Three electrons on a ring with two barriers

Three electrons (ħ = m = 1) move in the continuum on a ring of circumference 4, with −2 ≤ x ≤ 2, in the potential v(x) = 0.2χ[−1.25, −0.75] + 0.2χ[0.5, 1.5], where χ is 1 on its interval and 0 elsewhere. They have the softened Coulomb repulsion w(r) = 0.5/√(r² + 0.0625) along the chord r = (4/π)|sin(πΔx/4)|. E is the lowest doublet without flux. What does a flux Φ of half a quantum do?

Bounds, including those on w and one-electron levels, are rounded outwards (lower ones down, upper ones up). Gaps come from the printed numbers.

The lowest one-electron levels are:
Φ | orbital | free wavenumber | energy to first order in v | certified at least
0 | 1 | 0 | 0 + 0.075 | 0.073
0 | 2, 3 | ±(1/2)π | 1.234 + 0.075 ± 0.054 | 1.254, 1.363
0 | 4, 5 | ±π | 4.935 + 0.075 ± 0.016 | 4.993, 5.026
½ | 1, 2 | ±(1/4)π | 0.308 + 0.075 ± 0.021 | 0.361, 0.401
½ | 3, 4 | ±(3/4)π | 2.776 + 0.075 ± 0.005 | 2.848, 2.855
Dropping w gives E ≥ 2 × 0.073 + 1.254 = 1.400, and w ≥ w(4/π) ≥ 0.385 for each of three pairs raises that to 2.555.

A preliminary trial state gives E ≤ 3.33. Bazley's inequality w ≥ P[P(w + c)⁻¹P]⁻¹P − c holds for any projection P and shift c > 0. If P keeps the orbital products with energy under the cutoff 3.33 + 3c, all others stay at or above 3.33, and a finite matrix gives the bound. Projected singly, the pairs in the orbitals (1,1,2), even or odd under exchange, would trade means for harmonic means:
pair | number | ⟨w⟩ | 1/⟨1/(w + 1)⟩ − 1
(1,1) even | 1 | 0.749 | 0.659
(1,2) odd | 1.5 | 0.752 − 0.279 ≈ 0.473 | 0.462
(1,2) even | 0.5 | 0.752 + 0.279 ≈ 1.031 | 0.919
First order is about 1.400 + 0.749 + 1.5 × 0.473 + 0.5 × 1.031 ≈ 3.374. The cutoff 6.33 keeps twelve doublets and gives 3.254. The best trial state's main configurations in the first eight orbitals have these uncertified weights.
orbitals | energy | in that matrix's lowest state | in the best trial state
(1,1,2) | 2 × 0.073 + 1.254 = 1.400 | 0.9922 | 0.9861
(2,3,3) | 1.254 + 2 × 1.363 = 3.980 | 0.0077 | 0.0092
(1,2,5) | 0.073 + 1.254 + 5.026 = 6.353 | left out | 0.0021
(1,3,4) | 0.073 + 1.363 + 4.993 = 6.429 | left out | 0.0020
all others | – | 0.0001 | 0.0006

Rayleigh–Ritz gives upper bounds, and gaps are relative to w's effect, 1.92.
c | cutoff | states | lower | upper | gap | time
1 | 6.33 | 12 | 3.254 | 3.349 | 4.9% | 20 ms
3 | 12.33 | 40 | 3.311 | 3.324 | 0.68% | 30 ms
7 | 24.33 | 120 | 3.3194 | 3.3216 | 0.11% | 30 ms
15 | 48.33 | 338 | 3.32085 | 3.32125 | 0.021% | 80 ms
30 | 93.33 | 922 | 3.321120 | 3.321154 | 0.0018% | 0.64 s
So 3.321120 ≤ E ≤ 3.321154. The trial state has ⟨Σw⟩ ≈ 1.87 and largest natural occupations 1.977, 0.998, 0.020, 0.002.

The same method encloses the other states.
state | bound without w | main orbitals and weight | lower | upper | minus E
lowest quartet at Φ = 0 | 2.690 | (1,2,3), over 99% | 4.243098 | 4.243112 | [0.921944, 0.921992]
lowest doublet at Φ = ½ | 1.123 | (1,1,2), 98% | 3.046976 | 3.047010 | [−0.274178, −0.274110]
lowest quartet at Φ = ½ | 3.610 | (1,2,3), over 99% | 5.163981 | 5.163994 | [1.842827, 1.842874]
The flux lowers the ground state by between 0.274110 and 0.274178. The ground state is a doublet at both fluxes.

Other repulsions give:
w | ground state at Φ = 0 | at Φ = ½ | shift
0.05/√(r² + 0.0625) | doublet [1.59709, 1.59710] | doublet [1.32217, 1.32218] | [−0.27493, −0.27491]
0.125/√(r² + 0.0625) | doublet [1.89033, 1.89036] | doublet [1.61581, 1.61584] | [−0.27455, −0.27449]
0.25/√(r² + 0.0625) | doublet [2.37364, 2.37370] | doublet [2.09952, 2.09958] | [−0.27418, −0.27406]
0.75/√(r² + 0.0625) | doublet [4.24489, 4.24511] | doublet [3.96986, 3.97008] | [−0.27525, −0.27481]